Proving the ground-state spin of two tetrahedra that share a corner as a hopping varies

The seven sites have one orbital each, and the 12 bonds are 1–2–3–4, 5–6–7, 1–3, 1–4, 1–5, 1–6, 1–7, 2–4 and 5–7. The Hamiltonian is H = −t Σ hᵢⱼ + U Σ nᵢ↑nᵢ↓, where hᵢⱼ = Σσ (c†ᵢσ cⱼσ + h.c.) hops along a bond. Here t = −1 and U = 12, so energies are in units of |t|.

Let H(λ) be this Hamiltonian with the hopping on 2–3, 2–4, 3–4, 5–6, 5–7 and 6–7 multiplied by λ. E(S) is the finite model's lowest energy with seven electrons and total spin S. Which spin is lowest at each point of 0.2 ≤ λ ≤ 1?

Lower bounds are rounded down, intervals where the spin is proved are rounded inwards, and those that contain a crossing outwards. Percentages come from the printed intervals.

Values on a grid prove nothing in between, but each E is a minimum of functions linear in λ, and so is concave. It therefore lies above the chord through any two lower bounds, between their points, and below the straight line ⟨H(λ)⟩ of any one trial state, whose slope is that state's hopping energy on the scaled bonds per unit λ. The lower bounds below come from verified Cholesky factorizations (the numbers of multiplets are 784 for S = 1/2 and 48 for S = 5/2; 1.9 s in all), and the lines from the lowest state at each point, rounded upwards.

λ | E(1/2) ≥ | line above E(1/2) | E(5/2) ≥ | line above E(5/2) | other spins ≥
0.2 | −0.8587 | −0.7836 − 0.3749λ | −1.1328 | −1.1307 − 0.0101λ | −0.9976
0.575 | −1.1298 | −0.5158 − 1.0675λ | −1.1403 | −1.1231 − 0.0295λ | −1.1408
0.578 | −1.1330 | −0.5127 − 1.0729λ | −1.1403 | −1.1231 − 0.0297λ | −1.1425
0.58 | −1.1351 | −0.5106 − 1.0766λ | −1.1404 | −1.123 − 0.0298λ | −1.1436
0.582 | −1.1373 | −0.5085 − 1.0802λ | −1.1405 | −1.1229 − 0.0299λ | −1.1447
0.585 | −1.1405 | −0.5053 − 1.0856λ | −1.1405 | −1.1228 − 0.0301λ | −1.1465
0.59 | −1.1460 | −0.5 − 1.0947λ | −1.1407 | −1.1227 − 0.0303λ | −1.1493
0.595 | −1.1515 | −0.4946 − 1.1038λ | −1.1409 | −1.1225 − 0.0306λ | −1.1522
0.6 | −1.1570 | −0.4892 − 1.1128λ | −1.1410 | −1.1224 − 0.0309λ | −1.1552
1 | −1.7442 | 0.0711 − 1.8152λ | −1.1577 | −1.1048 − 0.0527λ | −1.4662

The lines above E(1/2) from λ = 0.6 and 1 meet at λ ≈ 0.7977, at a height of −1.3769. The nearest rival chord, under the other spins, is at −1.3089 there and clears both ends too, so S = 1/2 on that whole interval. Between λ = 0.2 and 0.575, the chord under the other spins minus the line −1.1307 − 0.0101λ above E(5/2) goes from 0.13512 to −0.0042925, which gives S = 5/2 from 0.2 up to 0.563. The points were chosen one at a time, each near the middle of a long stretch that was still open. Using every interval's chords and the lines from its two ends, they decide this much:

point added | proved | share of the range left open
0.2 and 1 | S = 5/2 on (0.2, 0.434); S = 1/2 on (0.774, 1) | 43%
0.6 | S = 5/2 on (0.2, 0.56); S = 1/2 on (0.598, 1) | 4.8%
0.58 | S = 5/2 on (0.2, 0.57); S = 1/2 on (0.597, 1) | 3.4%
0.59 | S = 5/2 on (0.2, 0.57); S = 1/2 on (0.597, 1) | 3.4%
0.585 | S = 5/2 on (0.2, 0.57); S = 1/2 on (0.597, 1) | 3.4%
0.575 | S = 5/2 on (0.2, 0.572); S = 1/2 on (0.597, 1) | 3.1%
0.595 | S = 5/2 on (0.2, 0.572); S = 1/2 on (0.597, 1) | 3.1%
0.578 | S = 5/2 on (0.2, 0.572); S = 1/2 on (0.597, 1) | 3.1%
0.582 | S = 5/2 on (0.2, 0.572); S = 1/2 on (0.597, 1) | 3.1%

The sextet and the doublet cross somewhere in 0.572 ≤ λ ≤ 0.597. At λ = 0.585 their lines' slopes are −0.0301 and −1.0856, so raising λ favours the doublet.